The Neumann gap of a hexomino

A · ·
B C D
E F ·

With ∂ψ/∂n = 0 on the boundary of these 6 unit squares, the continuum −∇² has λ₁ = 0. Bound λ₂. How good are the upper bounds from its area and moments?

Bounds are rounded outwards (lower ones down, upper ones up). Widths and ratios come from the printed bounds.

Let m be the mean of ψ on a square. Over adjacent pairs, Σ(m − m′)² ≤ ∫|∇ψ|², and the variance within the squares is at most ∫|∇ψ|²/π². Adding the variances between and within them gives 1/λ₂ ≤ 1/a + 1/π², where a is the gap of the squares' graph Laplacian.

Dropping CF leaves a tree. Join every pair of squares by its path. By Cauchy–Schwarz, 6/a is at most the largest total length of the paths through one link.

link | smaller side | sizes | each side's summed distances to it | total length
BC | CD | 2, 4 | 1, 4 | 2×4 + 4×1 + 2×4 = 20
BE | EF | 2, 4 | 1, 4 | 2×4 + 4×1 + 2×4 = 20
CD | D | 1, 5 | 0, 8 | 5 + 8 = 13
EF | F | 1, 5 | 0, 8 | 5 + 8 = 13
AB | A | 1, 5 | 0, 6 | 5 + 6 = 11

So a ≥ 3/10 and λ₂ ≥ 0.291. The full Laplacian has the diagonal (1, 3, 3, 1, 2, 2). With 0.657 taken off it, the pivots are 0.343, −0.572, 4.09, 0.098, 0.492, 0.0081. Only B's is negative, so a > 0.657 and λ₂ ≥ 0.615. From above, try a bilinear ψ with these corner values:

 16  17   ·   ·
 12   7 −10 −16
  4   0  −8 −16
  1  −2  −4   ·

Summed from A to F, ∫|∇ψ|² = (354 + 460 + 1056 + 304 + 112 + 192)/6 = 413, ∫ψ² = (6252 + 1420 + 780 + 5776 + 76 + 528)/36 = 412 and ∫ψ = 3/4. Without its mean, ψ gives λ₂ ≤ 1.01. On triangles of diameter h, Crouzeix–Raviart elements with Liu's correction, and conforming linear ones, give these lower and upper bounds:

h | edges | lower | upper | width/upper | time
1 | 42 | 0.73 | 1.01 | 28% | 9 ms
1/2 | 156 | 0.805 | 0.904 | 11% | 10 ms
1/4 | 600 | 0.833 | 0.870 | 4.3% | 30 ms
1/8 | 2352 | 0.844 | 0.858 | 1.6% | 0.1 s (also bounding λ₃ to λ₆)

From the picture's lower left corner, the centroid is (7/6, 4/3), the variances of x and y are 23/36 and 5/9, and their covariance is −1/18. So 2x − y, less its mean, gives λ₂ ≤ 1.50, which is 1.7 times the table's 0.858. The disc of equal area (Szegő–Weinberger) gives 1.8412²π/6 ≤ 1.78, or 2.1 times.